Is there a gap in a qutrit chain with the moves 01 ↔ 10 and 11 ↔ 20?

Each site of an infinite chain has the states |0⟩, |1⟩, |2⟩, and H = Σhᵢ, where hᵢ acts on 2 consecutive sites as P₁ + P₂ + P₃, with orthogonal projectors on
P₁: 2|01⟩ − |10⟩
P₂: 3|11⟩ + |20⟩
P₃: the span of |02⟩, |12⟩, |22⟩
Bound Δ, the infimum of the positive spectrum over all finite defects and domain walls between zero-energy states.

All bounds are rounded outwards (lower ones down, upper ones up). The percentage after “at least” comes from the printed bounds, and is rounded down.

The moves conserve the count N(1) + 2N(2). Up to period 3, the repeating pattern on which no term acts is 0.

Upper bounds. H maps a finite defect in such patterns only to other shapes and positions of it, and any positive level among these is at least Δ (z is the Bloch phase per step, tried at ±1). A search of hundreds of defects for low levels gave this example:
- …000 1 000… only hops, in steps of 1. On it 5H = 5 − 2z − 2z⁻¹. At z = 1 this is 1/5.

On 3 sites, h₁+h₂ splits the strings on which it acts into connected classes:
001 010 100: [[4,−2,0], [−2,5,−2], [0,−2,1]]/5, eigenvalues 0, 3/5, 7/5
002 (and 4 more with this spectrum): 1
011 020 101 110 200: [[17,3,−4,0,0], [3,11,0,0,0], [−4,0,10,−4,0], [0,0,−4,11,3], [0,0,0,3,1]]/10, characteristic polynomial (x − 1)(2500x⁴ − 10000x³ + 12100x² − 4200x + 9), eigenvalues 0.00216, 0.595, 1, 1.41, …
012 102 (and 1 more with this spectrum): [[9,−2], [−2,6]]/5, eigenvalues 1, 2
022 (and 2 more with this spectrum): 2
111 120 201 210: [[18,3,3,0], [3,11,0,0], [3,0,9,−4], [0,0,−4,2]]/10, characteristic polynomial 500x⁴ − 2000x³ + 2505x² − 1010x + 9, eigenvalues 0.00912, 0.910, 1.09, 1.99
211 220: [[9,3], [3,11]]/10, characteristic polynomial 10x² − 20x + 9, eigenvalues (10 − √10)/10, (10 + √10)/10

Lower bounds. Let εₘ be the least nonzero level of m consecutive terms with open ends. Terms more than 1 apart commute, so their products are ≥ 0, and ‖h‖ ≤ 1. Squaring the block and adding its translates, as Knabe did, then gives Δ ≥ (mεₘ − 1)/(m − 1), which no length below makes positive. A semidefinite program also finds a γ for which H² − γH splits into positive m-term pieces and positive distant products, so Δ ≥ γ.
m | largest matrix | εₘ ≥ | in the class of | unknowns in the program | γ | seconds
2 | 5 | 0.00215 | 011 | 5 | fails (≈ −0.94) | 0.02
3 | 12 | 0.00230 | 0011 | 45 | 0.199999 | 0.08
4 | 30 | 0.00231 | 00011 | – | not run | 0.03
5 | 76 | 0.00231 | 000011 | – | not run | 0.1
6 | 196 | 0.00231 | 0000011 | – | not run | 0.3

A short certificate, checked exactly, is M = (10/69){h₁,h₂} + (59/69){h₂,h₃} + {h₁,h₃} + ΣᵢΣ_P aᵢ(P) Pᵢ ≥ 0, where h = ΣP:
projector | a₁, a₂, a₃ | 1 − Σa
P₁ | 4/69, 2/5, 118/345 | 1/5
P₂ | 1/3, 1/2, −1/30 | 1/5
P₃ | 1/4, 1/2, 1/20 | 1/5
The anticommutators have total weight 1 at each distance up to 2, as in H², and farther terms commute and have products ≥ 0. So the translates of M add up to at most H² − (1/5)H, and Δ ≥ 1/5. On the tightest classes of connected states on which a term acts, M is
0001 0010 0100 1000: [[472,−708,236,0], [−708,1142,−474,40], [236,−474,298,−60], [0,40,−60,20]]/1725, characteristic polynomial x²(5175x² − 5796x + 472), eigenvalues 0 (×2), 0.0884, 1.03
0002: 1/20
the 9 strings connected to 0011: eigenvalues 0.0000478, 0.00837, 0.212, 0.287, …
the 12 strings connected to 0111: eigenvalues 0.00204, 0.0172, 0.249, 0.257, …
the 9 strings connected to 1111: eigenvalues 0.0108, 0.236, 0.254, 0.498, …

The certificate meets the defect's level, so Δ = 1/5 exactly. The level ε₆ ≤ 0.00232, with 45, 52, 3, <1, ≈0, ≈0% of its energy on successive terms, lies at least 98% below Δ: the ends put it inside the bulk gap.